The order of the low levels of two electrons on five charges 5/4 (trigonal bipyramid, R = 1.5 bohr)

Two electrons move in the continuum around fixed point charges: X(1) and X(2) are the poles of a trigonal bipyramid with every edge R, and X(3), X(4) and X(5) go round its equator, where R = 1.5. In atomic units Ĥ = h₁ + h₂ + 1/r₁₂, with h = −∇²/2 − (5/4)/r_X(1) − (5/4)/r_X(2) − (5/4)/r_X(3) − (5/4)/r_X(4) − (5/4)/r_X(5). Energies omit the Coulomb energy among the centres, 9·(25/16)/1.5 + (25/16)/2.449 ≈ 10.013. The point group is D3h, with X(1) at (0, 0, 1.22) and X(3) at (0.87, 0, 0) and the others placed by symmetry. Levels are numbered 1¹A₁′, 2¹A₁′, … in each sector. How much of their order can be proved?

Bounds are rounded outwards (lower ones down, upper ones up). Gaps come from the printed numbers.

The states of h below −0.93 are counted by the eigenvalues above 1 of its Birman–Schwinger kernel. Expanding that in 1425 Sturmians, with a bound on the rest, shows that eigenvalue number 30 is at most 0.955, so there are only 29: 6×a₁′ + 4×a₂″ + 6×e′ + 3×e″ + a₂′. Gaussian orbitals |i⟩ approximate those, and 2×a₁′ + e″ + e′ more allow for correlation. Bounds on their residuals prove h ≥ Σ eᵢ|i⟩⟨i| − 0.93(1 − P), where P projects on all 35. These are the main ones used below, with their radius about the centre of charge, their mean inverse distance from each kind of centre (which shows where they sit) and their e:

orbital | √⟨r²⟩ | ⟨1/r_X(1)⟩ | ⟨1/r_X(3)⟩ | e
1a₁′ | 1.04 | 0.82 | 1.02 | −4.707
1a₂″ | 1.43 | 1.05 | 0.69 | −3.491
1e′ | 1.36 | 0.63 | 0.96 | −3.282
2a₁′ | 1.73 | 0.94 | 0.67 | −2.575
3a₁′ | 2.2 | 0.52 | 0.57 | −2.151
1e″ | 2.1 | 0.56 | 0.54 | −1.962
2e′ | 2.1 | 0.48 | 0.61 | −1.943
2a₂″ | 2.9 | 0.48 | 0.41 | −1.671
3e′ | 2.9 | 0.39 | 0.47 | −1.634

Without repulsion a configuration has its bare energy, the sum of its e. A state with an electron outside P is only known to lie above −4.707 − 0.93 = −5.637, a ceiling on every bound from these orbitals. Bazley's projection restores part of the repulsion: by Cauchy–Schwarz, 1/r₁₂ is at least the operator that is (Q r₁₂ Q)⁻¹ on a set Q of configurations and 0 elsewhere, so that replacement lowers every level. Here Q holds all 1225 products, and the true Ĥ in the same space gives upper bounds (40 s). Each gap is relative to the level's distance below the one-electron ion at −4.706.

level | leading configuration (uncertified) | its bare energy | lower | upper | gap
1¹A₁′ | (1a₁′)² 97% | −4.707 − 4.707 = −9.414 | −8.579 | −8.532 | 1.2%
1³A₂″ | 1a₁′ 1a₂″ 99% | −4.707 − 3.491 = −8.198 | −7.626 | −7.608 | 0.62%
1¹A₂″ | 1a₁′ 1a₂″ 97% | −4.707 − 3.491 = −8.198 | −7.413 | −7.345 | 2.6%
1³E′ | 1a₁′ 1e′ 99% | −4.707 − 3.282 = −7.989 | −7.390 | −7.369 | 0.79%
1¹E′ | 1a₁′ 1e′ 95% | −4.707 − 3.282 = −7.989 | −7.184 | −7.111 | 3.0%
1³A₁′ | 1a₁′ 2a₁′ 98% | −4.707 − 2.575 = −7.282 | −6.727 | −6.699 | 1.4%
2¹A₁′ | 1a₁′ 2a₁′ 79% | −4.707 − 2.575 = −7.282 | −6.706 | −6.671 | 1.8%
2³A₁′ | 1a₁′ 3a₁′ 97% | −4.707 − 2.151 = −6.858 | −6.385 | −6.368 | 1.0%
3¹A₁′ | 1a₁′ 3a₁′ 81% | −4.707 − 2.151 = −6.858 | −6.352 | −6.320 | 2.0%
1¹E″ | 1a₂″ 1e′ 51% | −3.491 − 3.282 = −6.773 | −6.267 | −6.254 | 0.84%
4¹A₁′ | (1a₂″)² 70% | −3.491 − 3.491 = −6.982 | −6.245 | −6.162 | 5.7%
1³E″ | 1a₂″ 1e′ 86% | −3.491 − 3.282 = −6.773 | −6.202 | −6.179 | 1.6%
2³E″ | 1a₁′ 1e″ 84% | −4.707 − 1.962 = −6.669 | −6.182 | −6.162 | 1.4%
2¹E′ | 1a₁′ 2e′ 80% | −4.707 − 1.943 = −6.650 | −6.179 | −6.163 | 1.1%
2³E′ | 1a₁′ 2e′ 96% | −4.707 − 1.943 = −6.650 | −6.159 | −6.139 | 1.4%
2¹E″ | 1a₁′ 1e″ 46% | −4.707 − 1.962 = −6.669 | −6.070 | −6.017 | 4.0%
2³A₂″ | 1a₁′ 2a₂″ 96% | −4.707 − 1.671 = −6.378 | −6.006 | −5.983 | 1.8%
1³A₂′ | (1e′)² 99% | −3.282 − 3.282 = −6.564 | −5.992 | −5.965 | 2.1%
2¹A₂″ | 1a₁′ 2a₂″ 92% | −4.707 − 1.671 = −6.378 | −5.989 | −5.947 | 3.4%
3³E′ | 1a₁′ 3e′ 95% | −4.707 − 1.634 = −6.341 | −5.963 | −5.939 | 1.9%
3¹E′ | 1a₁′ 3e′ 90% | −4.707 − 1.634 = −6.341 | −5.945 | −5.902 | 3.6%

The same calculation puts every other level at −5.883 or above, so exactly 6·1 + 5·2 + 5·3 + 5·6 = 61 states lie lower, counting each level's spin and spatial degeneracy. The proved order is 1¹A₁′ < 1³A₂″ < {1¹A₂″, 1³E′} < 1¹E′ < {1³A₁′, 2¹A₁′} < 2³A₁′ < 3¹A₁′ < 1¹E″ < {4¹A₁′, 1³E″, 2³E″, 2¹E′} < 2³E′ < 2¹E″ < {2³A₂″, 1³A₂′, 2¹A₂″, 3³E′, 3¹E′}, with chains of overlapping enclosures in braces. Within braces, 2³A₂″ and 1³A₂′ lie below 3³E′ and 3¹E′; 2¹A₂″ lies below 3¹E′. Repulsion puts 1¹E″ below 4¹A₁′, although 1a₂″ 1e′ starts 0.209 above (1a₂″)².

Separate Temple–Lehmann bounds with correlated Gaussians narrow 1¹A₁′ to [−8.538794, −8.538660], 1³A₂″ to [−7.610249, −7.610109], 1³E′ to [−7.371787, −7.371258], 2¹A₁′ to [−6.6798, −6.6775], 3¹A₁′ to [−6.3301, −6.3264] and 4¹A₁′ to [−6.1856, −6.1790]. That sharpens the order to 1¹A₁′ < 1³A₂″ < {1¹A₂″, 1³E′} < 1¹E′ < 1³A₁′ < 2¹A₁′ < 2³A₁′ < 3¹A₁′ < 1¹E″ < {1³E″, 4¹A₁′, 2³E″, 2¹E′} < 2³E′ < 2¹E″ < {2³A₂″, 1³A₂′, 2¹A₂″, 3³E′, 3¹E′}. Within braces, 2³A₂″ and 1³A₂′ lie below 3³E′ and 3¹E′; 2¹A₂″ lies below 3¹E′.

Where one configuration makes up at least half of both a triplet and a singlet of the same symmetry, the best of these enclosures test Hund's rule. The means are those of the pure configuration in each spin:

configuration | levels | ⟨r₁₂⟩ | ⟨1/r₁₂⟩ | singlet − triplet | lower level
1a₁′ 1a₂″ | 1³A₂″, 1¹A₂″ | 1.88, 1.40 | 0.604, 0.915 | [0.197109, 0.265249] | triplet
1a₁′ 1e′ | 1³E′, 1¹E′ | 1.79, 1.37 | 0.634, 0.956 | [0.187258, 0.260787] | triplet
1a₁′ 2a₁′ | 1³A₁′, 2¹A₁′ | 1.91, 1.83 | 0.600, 0.745 | [0.0192, 0.0495] | triplet
1a₁′ 3a₁′ | 2³A₁′, 3¹A₁′ | 2.28, 2.22 | 0.508, 0.612 | [0.0379, 0.0586] | triplet
1a₂″ 1e′ | 1³E″, 1¹E″ | 1.87, 1.84 | 0.610, 0.670 | [−0.088, −0.052] | singlet
1a₁′ 2e′ | 2³E′, 2¹E′ | 2.17, 2.15 | 0.536, 0.591 | [−0.040, −0.004] | singlet
1a₁′ 2a₂″ | 2³A₂″, 2¹A₂″ | 2.89, 2.87 | 0.410, 0.457 | [−0.006, 0.059] | undecided
1a₁′ 3e′ | 3³E′, 3¹E′ | 2.86, 2.84 | 0.416, 0.464 | [−0.006, 0.061] | undecided